Dicke model of 4 qubits

N = 4 qubits with Pauli matrices X, Y, Z couple to an untruncated mode through q = a + a† and y = ΣXᵢ/√N. In units of a's quantum,
H = a†a + 0.125ΣZᵢ + 0.2qy.
Enclose the ground energy E over all spin sectors, and ⟨q²⟩.

Bounds and percentage ranges are rounded outwards (lower ends down, upper ends up), and product states' energies are rounded up. Gaps and percentage errors come from the printed numbers.

With |A|² = A†A, a†a = |a − a†|²/4 + q²/4 − 1/2, so the commuting coordinates x = (q, y) have the potential xᵀKx/4, with K = [1, 0.4; 0.4, 0]. The qubits' splitting is Δ = 0.25. If their total spin were an oscillator (Holstein–Primakoff), the squared frequencies would be the eigenvalues of diag(1, 0.25)(K + diag(0, 0.25)), so z² − 1.0625z + 0.0225 = 0 and z ≈ 0.0216, 1.04. The unrounded roots estimate E as (Σ√z − 1.25)/2 − 0.5 ≈ −0.54137. A product state with ⟨X⟩ = 0, and each mode in its best Gaussian state, gives E ≤ −0.50000. Ritz's method on 405 permutation-symmetric states about it gives E ≤ −0.53746, a gain of C ≈ 0.0375.

From below, subtract |A|²/4 for one operator A on each mode and each qubit, as if the ground state were a Gaussian in x.
For a: A = (a − a†) + 0.986q + 0.336y. Its commutator leaves (0.986 − 1)/2 = −0.007.
For a qubit: A = −icY + 0.537(X − y/√4) + (0.161q + 0.417y)/√4. Its own X has the weight 0.537 + (0.417 − 0.537)/4 = 0.507, so c = 0.25/0.507 ≈ 0.49310 makes the commutator supply 0.125Z. In the sum over the group, Σ(X − y/√N)² = N − y² and its cross terms cancel, so the group costs 4(c² + 0.537²)/4 ≤ 0.53152.
Let W's rows be the linear forms in x that end each A. What is left of K is
K + diag(0, 0.537²) − WᵀW = [0.001883, 0.001567; 0.001567, 0.001584].
That is positive semidefinite, with the nonzero pivots 0.0019, 2.8e-4, so E ≥ −0.007 − 0.53152 = −0.53852.

With more digits, and with parts of W left out:
restriction | lower bound | gap/C | time
no x in the mode's A (adiabatic) | −1.001 | 12 | 10 ms
W diagonal | −0.754 | 5.8 | 10 ms
no q in the qubits' A | −0.5458 | 0.22 | 10 ms
no y in the mode's A | −0.661 | 3.3 | 10 ms
no restriction | −0.53780 | 0.0091 | 10 ms
The oscillator estimate is too low by 9.5% to 11% of C.

Re-optimized squares give H + 0.01q² ≥ −0.5263 and H − 0.01q² ≥ −0.54966. Subtracting E ≤ −0.53746 and dividing shows 1.116 ≤ ⟨q²⟩ ≤ 1.22 in the ground state, where a's vacuum has 1.

With one thing changed, and C taken afresh in each row:
change | product state's ⟨X⟩ | its energy | oscillator estimate | E | gap/C
mode–qubit couplings × 0.25 | 0 | −0.5000000 | −0.5020237 | [−0.5020183, −0.5020178] | 2.5e-4
× 0.5 | 0 | −0.5000000 | −0.5084050 | [−0.5083026, −0.5082949] | 9.3e-4
× 0.75 | 0 | −0.500000 | −0.520331 | [−0.519644, −0.519585] | 0.0030
× 1.5 | 0.72 | −0.5336 | unstable | [−0.6138, −0.6078] | 0.081
× 2 | 0.921 | −0.737 | unstable | [−0.799, −0.774] | 0.68
each N × 4 | 0 | −2.00000 | −2.04137 | [−2.04027, −2.04008] | 0.0047
each N × 20 | 0 | −10.000000 | −10.041369 | [−10.041133, −10.041083] | 0.0012